Bounds on the magnetization curve of the spin-1 Heisenberg antiferromagnet on the centred pyrochlore lattice, J = (1, 1)

Spins 1 sit on the infinite centred pyrochlore lattice (an extra site inside every tetrahedron). Its 3D cell has six sites (A1 to A4, B1, B2), and A2(0,1,0) is A2 shifted by (0,1,0) cells. Each cell's 20 bonds form two symmetry classes:
class 1, J₁ = 1: A1–A2, A1–A2(0,1,0), A1–A3, A1–A3(1,0,0), A1–A4, A1–A4(0,0,−1), A2–A3, A2–A3(1,−1,0), A2–A4, A2–A4(0,−1,−1), A3–A4, A3–A4(−1,0,−1) (making a connected net)
class 2, J₂ = 1: A1–B1, A1–B2, A2–B1(0,−1,0), A2–B2, A3–B1(−1,0,0), A3–B2, A4–B1(0,0,1), A4–B2 (spokes, making a connected net)
H = Σ J Sᵢ·Sⱼ − h Σ Sᶻᵢ counts each bond once, with ħ = 1. Bound the ground-state energy per site e at every h ≥ 0, and the field h* at which all spins become polarized.

Decimal bounds and ranges are rounded outwards (lower ends down, upper ends up). Gaps and the trial energy's size come from the rounded bounds.

Let c₁, c₂ be the mean of ⟨S·S⟩ over each class, and m that of ⟨Sᶻ⟩, which by site letter is m = (2/3)m(A) + (1/3)m(B). Then e = 2c₁ + (4/3)c₂ − hm. A piece with total spin T has Tᶻ ≤ T, so any rising line under its levels, plotted against T, is an operator inequality in Tᶻ. Averaged over the piece's symmetry copies, it holds for these means in any state. S₁, S₂, … are a piece's spins as listed, and a sum of spins shares its letter with its quantum number.

The bond A1–A2 has levels −2, −1, 1 at T = 0, 1, 2, so c₁ ≥ max[−2, 2m(A) − 2, 4m(A) − 3].
The bond A1–B1 likewise gives c₂ ≥ max[−2, m(A) + m(B) − 2, 2m(A) + 2m(B) − 3].
(a) On the 5-site simplex {A1, A2, A3, A4, B2}, T = S₁+…+S₅ gives (the sum of all pairs' products among S₁, S₂, S₃, S₄, S₅) = (1/2)T(T+1) − 5. Its lowest level for each T is −5, −4, −2, 1, 5, 10 at T = 0, 1, 2, 3, 4, 5, and Tᶻ averages to 4m(A) + m(B). So
  6c₁ + 4c₂ ≥ max[−5, 4m(A) + m(B) − 5, 8m(A) + 2m(B) − 6, 12m(A) + 3m(B) − 8, 16m(A) + 4m(B) − 11, 20m(A) + 5m(B) − 15].

Minimizing e under these, with c₁ ≤ 1, c₂ ≤ 1, |m(A)| ≤ 1 and |m(B)| ≤ 1, gives a broken line:
h | optimal c₁, c₂ | optimal m(A), m(B) | e ≥
0 to 2 | 0, −5/4 | −1/4, 1 | −5/3 − (1/6)h
2 to 4 | 0, −1 | 0, 1 | −4/3 − (1/3)h
4 to 6 | 0, −1/2 | 1/4, 1 | −2/3 − (1/2)h
6 to 8 | 1/6, 0 | 1/2, 1 | 1/3 − (2/3)h
8 to 10 | 1/2, 1/2 | 3/4, 1 | 5/3 − (5/6)h
above 10 | 1, 1 | 1, 1 | 10/3 − h
As e is concave in h, and its slope is at least −1, only the corners need proof, each by a positive combination of the inequalities. For example:
  h = 0: e = (2/3)(3c₁ + 2c₂) ≥ −5/3
  h = 6: e = (−m(B)) + (1/3)(6c₁ + 4c₂ − 12m(A) − 3m(B)) ≥ −1 − 8/3 = −11/3
  h = 10: e = (5/3)(−m(B)) + (1/3)(6c₁ + 4c₂ − 20m(A) − 5m(B)) ≥ −5/3 − 5 = −20/3

Trial states give upper bounds. In the cone state the spins have azimuth 0° at A1, 0° at A2, 180° at A3, 240° at A4, 120° at B1, 120° at B2 in every cell, and one polar angle θ. So e ≤ −(5/6) sin²θ + (10/3) cos²θ − h cos θ, which is least at cos θ = (3/25)h, up to 1.
State 1 has A1 and A2 down and the rest up: c₁ = −1/3, c₂ = 0 and m = 1/3, so e ≤ −2/3 − (1/3)h.
State 2 has A1 down and the rest up: c₁ = 0, c₂ = 1/2 and m = 2/3, so e ≤ 2/3 − (2/3)h.
State 3 has all spins up: c₁ = 1, c₂ = 1 and m = 1, so e ≤ 10/3 − h.

The pieces are added one at a time below. Gaps are relative to 0.833, the size of the trial energy at h = 0. The last column is what the inequalities allow once e is at most the trial energy, before that is rounded.
h | e ≥ from bonds | with (a) | e ≤ | gap | m over its saturated value
0 | −6.667 | −1.667 | −0.833 (cone) | 100% | ≤ 0.46
2 | −6.667 | −2.000 | −1.333 (state 1) | 80% | ≤ 0.59
4 | −6.667 | −2.667 | −2.000 (state 2) | 80% | 0.08 to 0.75
6 | −7.334 | −3.667 | −3.333 (state 2) | 40% | 0.33 to 0.84
8 | −8.000 | −5.000 | −4.673 (cone) | 39% | 0.50 to 1.00

Above h = 10 the lower bound equals the polarized state's energy, so h* ≤ 10. The cone is lower than that state up to h = 25/3. Small tilts εu, with u = 1, 0, −1, 0, 0, 0 on A1, A2, A3, A4, B1, B2, do better. As Σ(uᵢ − uⱼ)² is 16 and 4 by class, they change a cell's energy by ε²/2 times hΣSᵢuᵢ² − ΣJSᵢSⱼ(uᵢ − uⱼ)² = 2h − 20, which is negative for h < 10. So h* = 10 exactly.